Bounds on the magnetization curve of the mixed-spin (1, 1/2) Heisenberg antiferromagnet on a partly triangle-decorated square-octagon lattice, J = (1, 1/2, 2/3)

Spins 1 (A sites) and 1/2 (B sites) sit on the infinite square-octagon lattice with an extra site joined to both ends of each bond of one kind. Its 2D cell has eight sites (A1 to A4, B1 to B4), and A4(0,−1) is A4 shifted by (0,−1) cells. Each cell's 14 bonds form three symmetry classes:
class 1, J₁ = 1: A1–A2, A1–A3, A2–A4, A3–A4 (original bonds, making squares)
class 2, J₂ = 1/2: A1–B1, A1–B4, A2–B1, A2–B2, A3–B3, A3–B4, A4–B2, A4–B3 (making octagons)
class 3, J₃ = 2/3: A1–A4(0,−1), A2–A3(−1,0) (original bonds, making dimers)
H = Σ J Sᵢ·Sⱼ − h Σ Sᶻᵢ counts each bond once, with ħ = 1. Bound the ground-state energy per site e at every h ≥ 0, and the field h* at which all spins become polarized.

Decimal bounds and ranges are rounded outwards (lower ends down, upper ends up), the cone's coefficient of sin²θ up and its highest h down. Gaps come from the rounded bounds.

Let c₁, c₂, c₃ be the mean of ⟨S·S⟩ over each class, and m that of ⟨Sᶻ⟩, which by site letter is m = (1/2)m(A) + (1/2)m(B). Then e = (1/2)c₁ + (1/2)c₂ + (1/6)c₃ − hm. A piece with total spin T has Tᶻ ≤ T, so any rising line under its levels, plotted against T, is an operator inequality in Tᶻ. Averaged over the piece's symmetry copies, it holds for these means in any state. S₁, S₂, … are a piece's spins as listed, and a sum of spins shares its letter with its quantum number.

The bond A1–A2 has levels −2, −1, 1 at T = 0, 1, 2, so c₁ ≥ max[−2, 2m(A) − 2, 4m(A) − 3].
The bond B1–A1 has levels −1, 1/2 at T = 1/2, 3/2, so c₂ ≥ max[−1, (3/2)m(A) + (3/2)m(B) − 7/4].
The bond A1–A4(0,−1) likewise gives c₃ ≥ max[−2, 2m(A) − 2, 4m(A) − 3].
(a) On the triangle {B1, A1, A2}, T = S₁+S₂+S₃ gives S₁·S₂ + S₁·S₃ + S₂·S₃ = (1/2)T(T+1) − 19/8. Its lowest level for each T is −2, −1/2, 2 at T = 1/2, 3/2, 5/2, and Tᶻ averages to 2m(A) + m(B). So
  c₁ + 2c₂ ≥ max[−2, 3m(A) + (3/2)m(B) − 11/4, 5m(A) + (5/2)m(B) − 17/4].
(b) On the three-arm star {A1, A2, A3, A4(0,−1)}, K = S₂+S₃+S₄ and T = S₁+K give S₁·K = (1/2)T(T+1) − (1/2)K(K+1) − 1. Its lowest level for each T is −2, −3, −4, −1, 3 at T = 0, 1, 2, 3, 4, and Tᶻ averages to 4m(A). So
  2c₁ + c₃ ≥ max[−4, 12m(A) − 10, 16m(A) − 13].
(c) On the square {A1, A4, A2, A3} (opposite corners first), K = S₁+S₂, L = S₃+S₄ and T = K+L give K·L = (1/2)T(T+1) − (1/2)L(L+1) − (1/2)K(K+1). Its lowest level for each T is −6, −5, −3, 0, 4 at T = 0, 1, 2, 3, 4, and Tᶻ averages to 4m(A). So
  4c₁ ≥ max[−6, 4m(A) − 6, 8m(A) − 7, 12m(A) − 9, 16m(A) − 12].

Minimizing e under these, with c₁ ≤ 1, c₂ ≤ 1/2, c₃ ≤ 1, |m(A)| ≤ 1 and |m(B)| ≤ 1/2, gives a broken line:
h | optimal c₁, c₂, c₃ | optimal m(A), m(B) | e ≥
0 to 5/3 | −1, −1/2, −2 | 0, 1/2 | −13/12 − (1/4)h
5/3 to 19/6 | −5/4, 0, −3/2 | 1/4, 1/2 | −7/8 − (3/8)h
19/6 to 16/3 | −3/4, 1/8, −1 | 1/2, 1/2 | −23/48 − (1/2)h
16/3 to 35/6 | 0, 3/8, 0 | 3/4, 1/2 | 3/16 − (5/8)h
above 35/6 | 1, 1/2, 1 | 1, 1/2 | 11/12 − (3/4)h
As e is concave in h, and its slope is at least −3/4, only the corners need proof, each by a positive combination of the inequalities:
  h = 0: e = (1/24)c₃ + (1/4)(c₁ + 2c₂) + (1/8)(2c₁ + c₃) ≥ −1/12 − 1/2 − 1/2 = −13/12
  h = 5/3: e = (11/24)(−m(B)) + (1/24)(c₃ − 2m(A)) + (1/8)(2c₁ + 4c₂ − 6m(A) − 3m(B)) + (1/8)(2c₁ + c₃) ≥ −11/48 − 1/12 − 11/16 − 1/2 = −3/2
  h = 19/6: e = (29/24)(−m(B)) + (1/6)(c₃ − 2m(A)) + (1/8)(2c₁ + 4c₂ − 6m(A) − 3m(B)) + (1/4)(c₁ − 2m(A)) ≥ −29/48 − 1/3 − 11/16 − 7/16 = −33/16
  h = 16/3: e = (49/24)(−m(B)) + (1/6)(c₃ − 4m(A)) + (1/8)(2c₁ + 4c₂ − 10m(A) − 5m(B)) + (1/4)(c₁ − 3m(A)) ≥ −49/48 − 1/2 − 17/16 − 9/16 = −151/48
  h = 35/6: e = (55/24)(−m(B)) + (1/4)(c₁ − 4m(A)) + (1/6)(c₃ − 4m(A)) + (1/8)(2c₁ + 4c₂ − 10m(A) − 5m(B)) ≥ −55/48 − 3/4 − 1/2 − 17/16 = −83/24

Trial states give upper bounds. In the cone state the spins have azimuth 0° at A1, 165° at A2, 165° at A3, 0° at A4, 270° at B1, 270° at B2, 270° at B3, 270° at B4, advancing by 180° and 180° per cell along the axes, and one polar angle θ. So e ≤ −0.6819 sin²θ + (11/12) cos²θ − (3/4)h cos θ, which is least at cos θ ≈ 0.2346 h, up to 1.
State 1 has each class-1 square at its lowest level with T = Tᶻ = 0, and the other spins up: c₁ = −3/2, c₂ = 0, c₃ = 0 and m = 1/4, so e ≤ −3/4 − (1/4)h.
State 2 has each class-1 square at its lowest level with T = Tᶻ = 1, shared equally by its sites, and the other spins up: c₁ = −5/4, c₂ = 1/8, c₃ = 1/16 and m = 3/8, so e ≤ −53/96 − (3/8)h.
State 3 has each class-1 square at its lowest level with T = Tᶻ = 2, shared equally by its sites, and the other spins up: c₁ = −3/4, c₂ = 1/4, c₃ = 1/4 and m = 1/2, so e ≤ −5/24 − (1/2)h.
State 4 has each class-1 square at its lowest level with T = Tᶻ = 3, shared equally by its sites, and the other spins up: c₁ = 0, c₂ = 3/8, c₃ = 9/16 and m = 5/8, so e ≤ 9/32 − (5/8)h.
State 5 has all spins up: c₁ = 1, c₂ = 1/2, c₃ = 1 and m = 3/4, so e ≤ 11/12 − (3/4)h.

The pieces are added one at a time below. Gaps are relative to 0.750, the size of the trial energy at h = 0. The last column is what the inequalities allow once e is at most the trial energy, before that is rounded.
h | e ≥ from bonds | with (a) | with (b) | with (c) | e ≤ | gap | m over its saturated value
0 | −1.834 | −1.334 | −1.084 | −1.084 | −0.750 (state 1) | 45% | ≤ 0.56
1 | −2.084 | −1.584 | −1.334 | −1.334 | −1.000 (state 1) | 45% | ≤ 0.66
2 | −2.334 | −1.834 | −1.639 | −1.625 | −1.302 (state 2) | 43% | 0.14 to 0.74
3 | −2.584 | −2.084 | −2.056 | −2.000 | −1.708 (state 3) | 39% | 0.27 to 0.83
4 | −2.834 | −2.542 | −2.542 | −2.480 | −2.218 (state 4) | 35% | 0.41 to 0.91
5 | −3.292 | −3.042 | −3.042 | −2.980 | −2.843 (state 4) | 18% | 0.56 to 0.99

Above h = 35/6 the lower bound equals the polarized state's energy, so h* ≤ 35/6 < 5.834. The cone is lower than that state up to h = 4.262. Small tilts εu, with u = −1, 1, 1, −1, 0, 0, 0, 0 on A1, A2, A3, A4, B1, B2, B3, B4 and reversed with each step along the first or second axis, do better. As Σ(uᵢ − uⱼ)² is 16, 8 and 8 by class, they change a cell's energy by ε²/2 times hΣSᵢuᵢ² − ΣJSᵢSⱼ(uᵢ − uⱼ)² = 4h − 70/3, which is negative for h < 35/6. So h* = 35/6 exactly.